Bounds on the lowest ²A₁ and ⁴E levels of LiH₄⁴⁺ (trigonal bipyramid, R = 1.5 bohr)

Three electrons move in the continuum around fixed nuclei: Li and H(1) are the poles of a trigonal bipyramid with every edge R, and H(2), H(3) and H(4) go round its equator, where R = 1.5. In atomic units Ĥ = h₁ + h₂ + h₃ + 1/r₁₂ + 1/r₁₃ + 1/r₂₃, with h = −∇²/2 − 3/r_Li − 1/r_H(1) − 1/r_H(2) − 1/r_H(3) − 1/r_H(4). Energies omit the nuclear repulsion, 6·1/1.5 + 3·3/1.5 + 3/2.449 ≈ 11.225. The point group is C3v, with Li at (0, 0, 0.87), H(1) at (0, 0, −1.57) and H(2) at (0.87, 0, −0.35) and the others placed by symmetry. In each of the sectors ²A₁ (totally symmetric) and ⁴E (transforming like x), the levels are E₀ ≤ E₁ ≤ …, with each multiplet counted once. Enclose E₀.

Bounds are rounded outwards (lower ones and ρ down, upper ones up). Percentage gaps come from the printed numbers.

The simplest bound unites the centres. With the hydrogen-like g_A = −∇²/2 − 7/r_A, h = (3/7)g_Li + (1/7)g_H(1) + (1/7)g_H(2) + (1/7)g_H(3) + (1/7)g_H(4), so dropping the repulsion and filling each g's shells gives at least −55.125 for doublets (1s² 2s) and −36.75 for quartets (1s 2s 2p). The states of h below −1.24 are counted by the eigenvalues above 1 of its Birman–Schwinger kernel. Expanding that in 1925 Sturmians, with a bound on the rest, shows that eigenvalue number 28 is at most 0.967, so there are only 27: 10×a₁ + 8×e + a₂. Gaussian orbitals |i⟩ approximate those, and 3×e + 4×a₁ more allow for correlation. Bounds on their residuals prove h ≥ Σ eᵢ|i⟩⟨i| − 1.24(1 − P), where P projects on all 37. These are the main ones used below, with their radius about the centre of charge, their mean inverse distance from each kind of centre (which shows where they sit) and their e:

orbital | √⟨r²⟩ | ⟨1/r_Li⟩ | ⟨1/r_H(1)⟩ | ⟨1/r_H(2)⟩ | e
1a₁ | 0.990 | 2.93 | 0.43 | 0.70 | −6.961
2a₁ | 1.13 | 0.90 | 0.81 | 1.01 | −4.601
1e | 1.36 | 0.78 | 0.54 | 0.87 | −3.647
3a₁ | 1.71 | 0.67 | 1.24 | 0.69 | −3.062
4a₁ | 2.0 | 0.85 | 0.36 | 0.51 | −2.778
2e | 1.8 | 0.73 | 0.52 | 0.65 | −2.548
3e | 2.0 | 0.53 | 0.46 | 0.60 | −2.239
1a₂ | 3.0 | 0.37 | 0.34 | 0.40 | −1.413

Without repulsion a configuration has its bare energy, the sum of its e. Bazley's projection restores part of the repulsion: by Cauchy–Schwarz, 1/r₁₂ is at least the operator that is (Q r₁₂ Q)⁻¹ on a set Q of orbital pairs and 0 elsewhere. One use of it is to split Ĥ into pairs, as half the sum of hᵢ + hⱼ + 2/rᵢⱼ. Each term is then above −10.274 (³A₁) as a triplet and −11.102 (¹A₁) as a singlet. That gives (3/4)(−10.274 − 11.102) ≥ −16.032 for doublets, which have on average 3/2 pairs of each kind, and (3/2)(−10.274) ≥ −15.411 for quartets, whose three pairs are all triplets. With the three projected repulsions kept together, a state with an electron outside P is only known to lie above the other two electrons' bound plus that electron's −1.24. That is a ceiling on the bounds, at −12.396 − 1.24 = −13.636 for doublets and −10.897 − 1.24 = −12.137 for quartets. With all pairs in Q, the sectors with the lowest bounds are:

sector | lowest configuration | bare | configurations | E₀ ≥
²A₁ | (1a₁)² 2a₁ | −6.961 − 6.961 − 4.601 = −18.523 | 3179 | −15.631
²E | (1a₁)² 1e | −6.961 − 6.961 − 3.647 = −17.569 | 5621 | −14.714
²A₂ | (1a₁)² 1a₂ | −6.961 − 6.961 − 1.413 = −15.335 | 2451 | ceiling
⁴E | 1a₁ 2a₁ 1e | −6.961 − 4.601 − 3.647 = −15.209 | 2585 | −13.286
⁴A₁ | 1a₁ 2a₁ 3a₁ | −6.961 − 4.601 − 3.062 = −14.624 | 1365 | −12.866
⁴A₂ | 1a₁ (1e)² | −6.961 − 3.647 − 3.647 = −14.255 | 1235 | −12.335

The next bare energies in ²A₁ are (1a₁)² 3a₁ at −16.984, (1a₁)² 4a₁ at −16.700 and 1a₁ (2a₁)² at −16.163. The next bare energies in ⁴E are 1a₁ 2a₁ 2e at −14.110, 1a₁ 2a₁ 3e at −13.801 and 1a₁ 1e 3a₁ at −13.670. With Q limited to pairs of the lowest orbitals (63 s in all), the ceiling and the first two levels' bounds are:

orbitals | ²A₁ ceiling | E₀ ≥ | E₁ ≥ | ⁴E ceiling | E₀ ≥ | E₁ ≥
2 | −13.805 | −15.887 | −15.628 | −12.191 | −14.599 | −13.672
4 | −13.801 | −15.880 | −15.624 | −12.191 | −13.500 | −13.417
5 | −13.793 | −15.848 | −15.332 | −12.171 | −13.480 | −13.402
8 | −13.765 | −15.813 | −14.706 | −12.164 | −13.371 | −13.164
13 | −13.757 | −15.798 | −14.548 | −12.161 | −13.345 | −12.515
18 | −13.745 | −15.776 | −14.511 | −12.154 | −13.336 | −12.407
27 | −13.741 | −15.770 | −14.507 | −12.153 | −13.329 | −12.388
31 | −13.719 | −15.728 | −14.462 | −12.144 | −13.311 | −12.378
37 | −13.636 | −15.631 | −14.369 | −12.137 | −13.286 | −12.355

For a normalized ψ of K symmetrized correlated Gaussians, λ = ⟨Ĥ⟩ is an upper bound and r = (Ĥ − λ)ψ is the residual. If λ < ρ ≤ E₁, then (Ĥ − E₀)(Ĥ − ρ) ≥ 0, which gives Temple's E₀ ≥ λ − ‖r‖²/(ρ − λ). Even with half its kinetic energy, h is certified to stay above −13. So with T the electrons' kinetic energy and any s > 0, Ĥ + c ≥ (T + s)/2 for c = 39 + s/2. Dividing the product by Ĥ + c discounts the residual's short wavelengths, and gives the weighted bound E₀ ≥ λ − μ(ρ + c)/(ρ − λ) for a certified μ ≥ 2⟨r|(T + s)⁻¹|r⟩. Both norms are rounded up far enough to cover the rounding of λ.

²A₁ has ρ = −14.369, s = 10 and c = 44:

K | λ | ‖r‖² | μ | Temple's bound | weighted bound | seconds
1 | −14.604 | 41.8 | 1.22 | −192.5 | −168.434 | 0.2
2 | −15.186 | 37.3 | 0.429 | −60.9 | −30.745 | 0.3
4 | −15.336 | 26.3 | 0.187 | −42.6 | −21.067 | 0.7
8 | −15.413 | 15.3 | 0.0872 | −30.1 | −17.888 | 1.8
16 | −15.453 | 12.6 | 0.0390 | −27.1 | −16.520 | 7.6
32 | −15.470 | 7.87 | 0.0130 | −22.62 | −15.820 | 21
64 | −15.476 | 3.87 | 0.00388 | −18.98 | −15.580 | 76

In the last row ρ − λ = 1.107, so the weighted bound subtracts 0.00388·29.631/1.107 ≤ 0.104.

⁴E has ρ = −12.355, s = 10 and c = 44:

K | λ | ‖r‖² | μ | Temple's bound | weighted bound | seconds
1 | −12.419 | 26.2 | 0.987 | −421.8 | −500.445 | 0.1
2 | −12.965 | 25.5 | 0.374 | −54.8 | −32.368 | 0.3
4 | −13.132 | 17.9 | 0.136 | −36.2 | −18.671 | 0.6
8 | −13.198 | 12.1 | 0.0768 | −27.6 | −16.081 | 1.9
16 | −13.237 | 8.16 | 0.0349 | −22.49 | −14.490 | 5.7
32 | −13.251 | 4.65 | 0.0128 | −18.45 | −13.704 | 25
64 | −13.257 | 3.35 | 0.00432 | −16.98 | −13.409 | 88

In the last row ρ − λ = 0.902, so the weighted bound subtracts 0.00432·31.645/0.902 ≤ 0.152.

Here are the lower bounds together. In brackets is each one's gap to the best upper bound, relative to the ionization energy (the ion's ground energy, from a separate trial function, less this level's upper bound: −12.275 + 15.476 = 3.201 for ²A₁) and the mean electron repulsion (1.838 for ⁴E).

method | ²A₁ | ⁴E
united centres | −55.125 (1239%) | −36.75 (1278%)
bare | −18.523 (95%) | −15.209 (106%)
pairs | −16.032 (17%) | −15.411 (117%)
Bazley, 37 orbitals | −15.631 (4.8%) | −13.286 (1.6%)
Temple | −18.98 (109%) | −16.98 (203%)
weighted | −15.580 (3.2%) | −13.409 (8.3%)
E₀ ∈ | [−15.580, −15.476] | [−13.286, −13.257]

⁴E − ²A₁ is in [2.190, 2.323], and the first row whose bound on ⁴E proves that order is "bare". Adding at least 11.224 for the centres puts ²A₁ above −4.356, at least 3.366 above separated ground-state Li⁺ + H + H⁺ + H⁺ + H⁺ (at most −(3 − 5/16)² − 1/2 ≤ −7.722, by a screened 1s² trial function). Adding at least 11.224 for the centres puts ⁴E above −2.062, at least 3.438 above separated ground-state Li²⁺ + H + H + H⁺ + H⁺ (−9/2 − 1/2 − 1/2 = −5.5). The lowest doublet is ²A₁, as the same methods give ²E ≥ −14.714 and at least −13.636 in every other sector. The lowest quartet is ⁴E, as the same methods give ⁴A₁ ≥ −12.866 and ⁴A₂ ≥ −12.335. The last trial functions have these means, which are not bounds (Σ runs over the electrons or their pairs, and equivalent centres are averaged):

state | kinetic energy | r₁₂ | Σ1/rᵢⱼ | Σ1/r_Li | Σ1/r_H(1) | Σ1/r_H(2)
²A₁ | 8.523 | 1.54 | 2.775 | 5.958 | 1.832 | 2.356
⁴E | 7.391 | 1.87 | 1.838 | 4.384 | 1.846 | 2.497